Model of an ion on its first red and second blue sidebands: lowest level of a sector

A doublet (σz = ±1, σ₊ = σ₋† = |↑⟩⟨↓|) couples to an untruncated oscillator a. In units of a's quantum,
H = a†a + 2.5σz + 0.8(aσ₊ + a†σ₋) + 0.3(a†²σ₊ + a²σ₋).
Enclose the lowest energy E among the states that H connects to |0,↓⟩ (no quanta).

Bounds are rounded outwards (lower ones down, upper ones up). Gaps, misses and percentage errors come from the printed numbers.

aσ₊ annihilates |0,↓⟩, and a†²σ₊ and a†σ₋ alternately generate |0,↓⟩, |2,↑⟩, |3,↓⟩, |5,↑⟩, |6,↓⟩, …. In this chain d(n) = ⟨n|H|n⟩ and β(n) = ⟨n−1|H|n⟩², counting sites from 0.
|3j,↓⟩: d(2j) = 3j − 2.5, β(2j) = 0.64(3j).
|3j+2,↑⟩: d(2j+1) = (3j+2) + 2.5 = 3j + 4.5, β(2j+1) = 0.09(3j+2)(3j+1).
Thus d = −2.5, 4.5, 0.5, 7.5, 3.5, 10.5, 6.5, 13.5, … and β = 0, 0.18, 1.92, 1.8, 3.84, 5.04, 5.76, 9.9, ….

For any weight q > 0, a link can lower the energy by at most qψ(n)² + (β/q)ψ(n−1)², by a completed square. So H ≥ diag R, with R(n) = d(n) − q(n) − β(n+1)/q(n+1) and q(0) = 0. The weights q(2j) = 0.2(3j) and q(2j+1) = 3j+2 give
R(2j) = 3j − 2.5 − 0.2(3j) − 0.09(3j+1) = 2.13j − 2.59,
R(2j+1) = 3j + 4.5 − (3j+2) − 3.2 = −0.7.
So R = −2.59, −0.7, −0.46, −0.7, 1.67, … and E ≥ R(0) = −2.59.

Now keep sites 0 to 3 exact. For the tail, q(2j) = 0.8(3j) and q(2j+1) = 0.8(3j+2) give
R(2j) = 3j − 2.5 − 0.8(3j) − 0.1125(3j+1) = 0.2625j − 2.6125,
R(2j+1) = 3j + 4.5 − 0.8(3j+2) − 0.8 = 0.6j + 2.1.
Beyond site 3, R(n) ≥ R(4) = −2.0875 ≥ x = −2.5285, so there the pivots of H − x, eliminated inwards by p(n) = d(n) − x − β(n+1)/p(n+1), are at least q(n). From q(4) = 4.8, rounding down:
p(3): 10.0285 − 3.84/4.8 → 9.2285
p(2): 3.0285 − 1.8/9.2285 → 2.8334
p(1): 7.0285 − 1.92/2.8334 → 6.3508
p(0): 0.0285 − 0.18/6.3508 → 0.0001
All are positive, so E ≥ −2.5285. The state ψ = (200, −13, 6, −1) has Σψ² = 40206 and Σdψ² = −100000 + 760.5 + 18 + 7.5 = −99214, and the links subtract 2(2600√0.18 + 78√1.92 + 6√1.8) ≥ 2438.4, so ⟨H⟩ ≤ (−99214 − 2438.4)/40206 ≤ −2.5282.

The coupling lowers the level by S = d(0) − E ≈ 0.0283. Each row is a separate certificate, whose pivots keep more digits than the worked ones.
last site kept | lower (pivots) | upper (chain cut there) | gap/S | time
1 | −2.5289 | −2.5256 | 0.12 | 2 ms
2 | −2.52865 | −2.52815 | 0.018 | 3 ms
3 | −2.528344 | −2.528326 | 6.4e-4 | 2 ms
4 | −2.5283419 | −2.5283398 | 7.4e-5 | 3 ms
5 | −2.528340819 | −2.528340751 | 2.4e-6 | 4 ms

The bound −2.59 misses by 218% of S, of which 17% is ⟨R⟩ − R(0) and 83% the dropped squares. Uncertified, ⟨a†a⟩ ≈ 0.0122 and ⟨σz⟩ ≈ −0.991.

Second-order perturbation theory about site 0 gives −2.5 − 0.18/7 ≈ −2.52571, which is too high by 9.3% of S. Fourth order adds (0.18/7²)(0.18/7 − 1.92/3) ≈ −0.00226, and the sum, −2.52797, is too high by 1.3% of S.

With the couplings scaled by λ, new round weights, and the miss and S taken from each row's upper bound:
λ | bound from the least R | E | its miss/S
0.25 | −2.50563 | [−2.50162, −2.50161] | 250%
0.5 | −2.52250 | [−2.50658, −2.50657] | 242%
1.5 | −2.7025 | [−2.5749, −2.5748] | 171%
2 | −2.860 | [−2.705, −2.704] | 76%